Gap of an XYZ ferromagnet at its factorizing field on the pyrochlore lattice

Spins ½ sit on the pyrochlore lattice (each site has 6 neighbours). H sums a term h over the bonds: P + (2/3)Q, where P projects on 2|↑↑⟩ − 3|↓↓⟩ and Q on the singlet. Bound the least nonzero level Δ in the limit of large tori.

All bounds are rounded outwards (lower ones down, upper ones up). The percentage width comes from the printed bounds.

In Pauli matrices, h = 5/12 − (31/78)XX′ + (5/78)YY′ + (1/12)ZZ′ − (5/52)(Z + Z′). The two uniform products of |↑⟩ ± (√6/3)|↓⟩ have zero energy, and overlap by 1/5 per site.

Upper bounds. Call one ground state's spin 0 and the orthogonal spin 1. Then h gives 01 the energy 31/39 and 11 the energy 1/13, with amplitude 5/39 for 01 ↔ 10 and −√6/13 for 01 ↔ 11. Waves of a few flips become orthogonal to both ground states on large tori. One flip spread evenly over all sites costs 6 × 12/13 = 72/13. The normalized uniform waves of one flip and two on bonds have the matrix [[72/13,−6√2/13], [−6√2/13,111/13]], whose lowest level gives Δ ≤ 5.41. The best one-flip Bloch wave found gives Δ ≤ 4.52. Bloch waves of all configurations within 1 move of one flip (16 per cell, 0.05 s) give 4.48, and 98.9% of the best one's weight is on single flips. Allowing up to 4 moves gains nothing in the first 3 digits.

Lower bounds come from H² ≥ γH. In H², products of disjoint bonds are ≥ 0, and adjacent ones obey {h,h′} ≥ −c(h + h′), with c set by the worse parity sector of three spins:
on ↓↑↑, ↑↓↑, ↑↑↓, ↓↓↓: h + h′ = [[25,−13,0,−18], [−13,26,−13,0], [0,−13,25,−18], [−18,0,−18,54]]/39, {h,h′} = [[312,−325,493,−720], [−325,338,−325,468], [493,−325,312,−720], [−720,468,−720,1458]]/1521, c = 181/975
Also (2/3)h ≤ h² ≤ h. So each bond is left with γ = 2/3 − 10 × 181/975 ≈ −1.2, which proves nothing.

Knabe's argument squares the star of bonds at each site, which counts each adjacent pair once and each h² twice. The star of 6 has gap ≥ 0.761. Then each bond is left with γ = 0.761 + 0.761 − 1, and Δ ≥ 0.522.
The triangles of bonds have gap 17/13. Square each instead, correct the count of h², and pay c for the adjacent pairs left over. Then each bond is left with γ = 2 × 17/13 − 1 − 6 × 181/975, and Δ ≥ 163/325.

A semidefinite program instead splits H² − γH, sharing out its nearby products and each P and Q among clusters so that every cluster's operator is ≥ 0:
clusters added | shapes so far | unknown weights | Δ ≥ | seconds
three connected sites | 2 | 4 | 0.871 | 0.02
a site with its neighbours and all their mutual bonds | 3 | 15 | 1.86 | 0.2
loops of 3 and 6 sites | 4 | 20 | 2.27 | 0.3
all connected sets of 4 | 8 | 46 | 2.27 | 0.5
all connected sets of 5 | 18 | 164 | 3.12 | 1
two loops with a common bond, up to 7 sites | 19 | 190 | 4.23 | 2
Without the products of disjoint bonds, the last row would give 1.78.

So 4.23 ≤ Δ ≤ 4.48, a width of 5.6% of the upper bound.